The saturation field of a spin-½ Heisenberg strip with three sites, one triangle and two squares per cell

Each cell n ∈ ℤ has spins aₙ, bₙ and cₙ of length ½ (ħ = 1), and

H = H₀ − h Sᶻ_total, with H₀ = Σₙ [aₙ·bₙ + 0.5 (aₙ·aₙ₊₁ + aₙ·bₙ₊₁ + bₙ·cₙ) + bₙ·cₙ₊₁ + cₙ·aₙ₊₁].

Bracket h_sat, the least h at which the polarized state is a ground state.

Upper bounds are rounded up.

The polarized state has ⟨H₀⟩ = 3 × 1/4 + 3 × 0.5 × 1/4 = 1.125 per cell. A magnon (one spin lowered by a step) of momentum k costs an eigenvalue of h + T, where the Hermitian matrix T has

T_aa = −1.75 + 0.5 cos k, T_bb = −1.5, T_cc = −1.25, T_ab = 0.5 + 0.25 e^(ik), T_ac = 0.5 e^(−ik), T_bc = 0.25 + 0.5 e^(ik).

With u = cos k, det(h + T) = h³ + 0.5uh² − 4.5h² − 1.875uh + 5.8125h + 0.5u³ + 0.5u² + (41/32)u − 73/32. This is h(h − 1.75)(h − 2.25) at k = 0 and h³ − 5h² + 7.6875h − 3.5625 at k = π. Over all k, the largest root in h occurs at k ≈ 0.447π. Below it a magnon lowers the energy, so h_sat ≥ h₁ ≈ 2.61128.

For each spin let ν = ½ − Sᶻ and β = S⁺. Then, summing the quadratic form over sites, H = const + β†(h + T)β + V, with

V = Σₙ [ν(aₙ)ν(bₙ) + 0.5 [ν(aₙ)ν(aₙ₊₁) + ν(aₙ)ν(bₙ₊₁) + ν(bₙ)ν(cₙ)] + ν(bₙ)ν(cₙ₊₁) + ν(cₙ)ν(aₙ₊₁)].

Every part is nonnegative at h₁, so h_sat = h₁ exactly.

For comparison, H is the sum of the translates of

K = (1/2) (a₁·b₁ + a₂·b₂ + a₁·a₂ + a₁·b₂) + (1/4) (b₁·c₁ + b₂·c₂) + b₁·c₂ + c₁·a₂ − h[(1/2) (aᶻ₁ + aᶻ₂ + bᶻ₁ + bᶻ₂ + cᶻ₁ + cᶻ₂)],

whose polarized state lies below all its states with 1, 2, 3 and 4 magnons beyond h ≈ 2.9784, 2.714, 2.066 and 1.357 respectively (no larger number needs more than the highest of these), so h_sat ≤ 2.979. Adding to K the best terms that cancel between translates gives 2.61129.

With coupling g on aₙ·bₙ + bₙ·cₙ₊₁ + cₙ·aₙ₊₁, the cluster b₁…c₃ confirms each h₁ as h_sat to 0.00001:

g | h₁ | reached at
−1 | 1.0923 | k = π
0.25 | 1.5309 | k = π
0.5 | (5 + √5)/4 ≈ 1.8090 | k = π
1.5 | 3.5811 | k ≈ 0.450π
2 | 4.5636 | k ≈ 0.456π
3 | 6.5443 | k ≈ 0.467π